A sum of squares for the transverse-field Ising model on a graph of five sites and seven bonds

Each site has a spin ½ with Pauli matrices X, Y, Z, and a string is a product of these. Enclose the lowest eigenvalue E₀ of
  (a) H = −Z₁Z₂ − Z₁Z₃ − Z₁Z₄ − Z₂Z₅ − Z₃Z₄ − Z₃Z₅ − Z₄Z₅ − 2X₁ − 2X₂ − 2X₃ − 2X₄ − 2X₅
  (b) H = Z₁Z₂ + 3Z₁Z₃ + 3Z₁Z₄ + Z₂Z₅ + 3Z₃Z₄ + 3Z₃Z₅ + 3Z₄Z₅ − 4X₁ − 5X₂ − X₃ − X₄ − 4X₅

Bounds are rounded outwards (lower ones down, upper ones up). Unless stated otherwise, percentages come from the rounded numbers as printed.

(a) Giving each term its own lowest eigenvalue, E₀ ≥ −17. The aim is to write the energy as a constant plus squares A†A, whose means cannot be negative. H is unchanged by the site permutations (1 5) and (3 4). Average the ground state over the group that these generate, and write ≃ between operators that then have equal means. Then H ≃ −2Z₁Z₂ − 4Z₁Z₃ − Z₃Z₄ − 4X₁ − 2X₂ − 4X₃. In A†A, two strings with real coefficients leave a cross term only if they commute, and a relative factor i reverses that. Take
  A₁ = 2 − 6Z₁Z₂ + Z₁Z₃ + 5iZ₁Y₂ + Z₁Z₅
    A₁†A₁ = 67 − 24Z₁Z₂ + 4Z₁Z₃ + 4Z₁Z₅ − 12Z₂Z₃ − 60X₂ − 12Z₂Z₅ + 2Z₃Z₅ ≃ 67 − 36Z₁Z₂ + 6Z₁Z₃ + 4Z₁Z₅ − 12Z₂Z₃ − 60X₂
  A₂ = 9 − 2Z₁Z₂ − 4Z₁Z₄ − 8X₁ − 2iZ₁Y₃ + 2iY₃Z₄ − Z₁Z₅
    A₂†A₂ = 174 − 36Z₁Z₂ − 80Z₁Z₄ − 144X₁ − 18Z₁Z₅ + 16Z₂Z₄ + 4Z₂Z₅ + 8Z₄Z₅ + 32Y₁Y₃ ≃ 174 − 32Z₁Z₂ − 72Z₁Z₃ − 144X₁ − 18Z₁Z₅ + 16Z₂Z₃ + 32Y₁Y₃
  A₃ = 2Z₁ − 5Z₃ + Z₄ + Z₅ − iY₁ + 4iY₃
    A₃†A₃ = 48 − 20Z₁Z₃ + 4Z₁Z₄ + 4Z₁Z₅ − 4X₁ − 10Z₃Z₄ − 10Z₃Z₅ − 40X₃ + 2Z₄Z₅ − 8Y₁Y₃ ≃ 48 − 24Z₁Z₃ + 4Z₁Z₅ − 4X₁ − 10Z₃Z₄ − 40X₃ − 8Y₁Y₃
Let W = 4A₁†A₁ + 3A₂†A₂ + 12A₃†A₃, and compare it with the energy term by term:
operator | coefficient in W | in 120H
Z₁Z₂ | 4·(−36) + 3·(−32) = −240 | −240
Z₁Z₃ | 4·6 + 3·(−72) + 12·(−24) = −480 | −480
Z₃Z₄ | 12·(−10) = −120 | −120
X₁ | 3·(−144) + 12·(−4) = −480 | −480
X₂ | 4·(−60) = −240 | −240
X₃ | 12·(−40) = −480 | −480
Z₁Z₅ | 4·4 + 3·(−18) + 12·4 = 10 | 0
Z₂Z₃ | 4·(−12) + 3·16 = 0 | 0
Y₁Y₃ | 3·32 + 12·(−8) = 0 | 0
1 | 4·67 + 3·174 + 12·48 = 1366 | 0
So 120H ≃ W − 1366 − 10Z₁Z₅. As ⟨W⟩ ≥ 0 and no string's mean exceeds 1 in size, E₀ ≥ (−1366 − 10)/120 = −172/15 ≥ −11.4667.

For an upper bound, take these blocks side by side (unnormalized, with Z = 1 on ↑):
  2|↑↑⟩ + 2|↑↓⟩ + 3|↓↑⟩ + 5|↓↓⟩ on sites 1 and 2, with ⟨X₁⟩ = 16/21, ⟨Z₁⟩ = −13/21, ⟨X₂⟩ = 19/21, ⟨Z₂⟩ = −8/21, ⟨Z₁Z₂⟩ = 8/21
  2|↑↑↑⟩ + 2|↑↑↓⟩ + 2|↑↓↑⟩ + 3|↑↓↓⟩ + 2|↓↑↑⟩ + 3|↓↑↓⟩ + 3|↓↓↑⟩ + 7|↓↓↓⟩ on sites 3, 4 and 5, with ⟨X₃⟩ = ⟨X₄⟩ = ⟨X₅⟩ = 37/46, ⟨Z₃⟩ = ⟨Z₄⟩ = ⟨Z₅⟩ = −25/46, ⟨Z₃Z₄⟩ = ⟨Z₃Z₅⟩ = ⟨Z₄Z₅⟩ = 10/23
A term's mean is the product of its parts' means in the blocks. This gives ⟨H⟩ = −8/21 − (−13/21)·(−25/46) − (−13/21)·(−25/46) − (−8/21)·(−25/46) − 10/23 − 10/23 − 10/23 − 2·(16/21) − 2·(19/21) − 2·(37/46) − 2·(37/46) − 2·(37/46) = −740/69 ≤ −10.7246.

Hence −11.4667 ≤ E₀ ≤ −10.7246, a gap of 6.9% of the trial energy's depth below the spectrum's mean (at 0). Numerically (uncertified) E₀ ≈ −11.2382, so the upper bound has 69% of the slack. Of the unrounded lower bound's slack in the ground state, in shares rounded to add up, the squares in turn hold 15%, 45%, 17%, and the leftover terms 23%.

(b) Term by term, E₀ ≥ −32. Average as before. Then H ≃ 2Z₁Z₂ + 12Z₁Z₃ + 3Z₃Z₄ − 8X₁ − 5X₂ − 2X₃. Take
  A₁ = 3 + 6Z₃Z₄ + 9Z₃Z₅ + Z₄Z₅ + X₅ − iZ₃Y₄ − 7iZ₃Y₅
    A₁†A₁ = 178 + 54Z₃Z₄ + 80Z₃Z₅ + 114Z₄Z₅ − 120X₅ − 2Z₃Z₄X₅ − 12X₄ − 2Z₃X₄Z₅ + 14Y₄Y₅ ≃ 178 + 54Z₃Z₄ + 194Z₁Z₃ − 120X₁ − 2X₁Z₃Z₄ − 12X₃ − 2Z₁Z₃X₄ + 14Y₁Y₃
  A₂ = 8 + 3Z₁Z₃ + 3Z₁Z₄ − 7X₁ + iZ₃Y₄
    A₂†A₂ = 132 + 48Z₁Z₃ + 48Z₁Z₄ − 112X₁ + 18Z₃Z₄ + 6Z₁Z₃X₄ ≃ 132 + 96Z₁Z₃ − 112X₁ + 18Z₃Z₄ + 6Z₁Z₃X₄
  A₃ = 6 − 7X₄ + 3iZ₁Y₄ + 3iZ₄Y₅
    A₃†A₃ = 103 − 84X₄ + 42Z₁Z₄ − 42Y₄Y₅ ≃ 103 − 84X₃ + 42Z₁Z₃ − 42Y₁Y₃
  A₄ = 5Z₂ + 2Z₅ − 5iY₂
    A₄†A₄ = 54 + 20Z₂Z₅ − 50X₂ ≃ 54 + 20Z₁Z₂ − 50X₂
Let W = 3A₁†A₁ + A₂†A₂ + A₃†A₃ + 6A₄†A₄:
operator | in W | in 60H
Z₁Z₂ | 6·20 = 120 | 120
Z₁Z₃ | 3·194 + 96 + 42 = 720 | 720
Z₃Z₄ | 3·54 + 18 = 180 | 180
X₁ | 3·(−120) − 112 = −472 | −480
X₂ | 6·(−50) = −300 | −300
X₃ | 3·(−12) − 84 = −120 | −120
X₁Z₃Z₄ | 3·(−2) = −6 | 0
Z₁Z₃X₄ | 3·(−2) + 6 = 0 | 0
Y₁Y₃ | 3·14 − 42 = 0 | 0
1 | 3·178 + 132 + 103 + 6·54 = 1093 | 0
So 60H ≃ W − 1093 − 8X₁ + 6X₁Z₃Z₄. Thus E₀ ≥ (−1093 − 8 − 6)/60 = −18.45.

For an upper bound, take these blocks side by side:
  |↑↑↑⟩ + 2|↑↑↓⟩ + 2|↑↓↑⟩ + 2|↑↓↓⟩ + 2|↓↑↑⟩ + 6|↓↑↓⟩ + 2|↓↓↑⟩ + 2|↓↓↓⟩ on sites 1, 3 and 5, with ⟨X₁⟩ = ⟨X₃⟩ = ⟨X₅⟩ = 44/61, ⟨Z₁⟩ = ⟨Z₅⟩ = ⟨Z₁Z₃⟩ = ⟨Z₃Z₅⟩ = −35/61, ⟨Z₃⟩ = 29/61
  4|↑⟩ + 3|↓⟩ on site 2, with ⟨X₂⟩ = 24/25, ⟨Z₂⟩ = 7/25
  4|↑⟩ + |↓⟩ on site 4, with ⟨X₄⟩ = 8/17, ⟨Z₄⟩ = 15/17
This gives ⟨H⟩ = (−35/61)·(7/25) + 3·(−35/61) + 3·(−35/61)·(15/17) + (7/25)·(−35/61) + 3·(29/61)·(15/17) + 3·(−35/61) + 3·(15/17)·(−35/61) − 4·(44/61) − 5·(24/25) − 44/61 − 8/17 − 4·(44/61) ≤ −17.3054.

Hence −18.45 ≤ E₀ ≤ −17.3054, a gap of 6.6% of the trial energy's depth below the spectrum's mean (at 0). Numerically E₀ ≈ −18.0293, so the upper bound has 63% of the slack. The squares hold 20%, 9%, 4%, 37%, and the leftover terms 30%.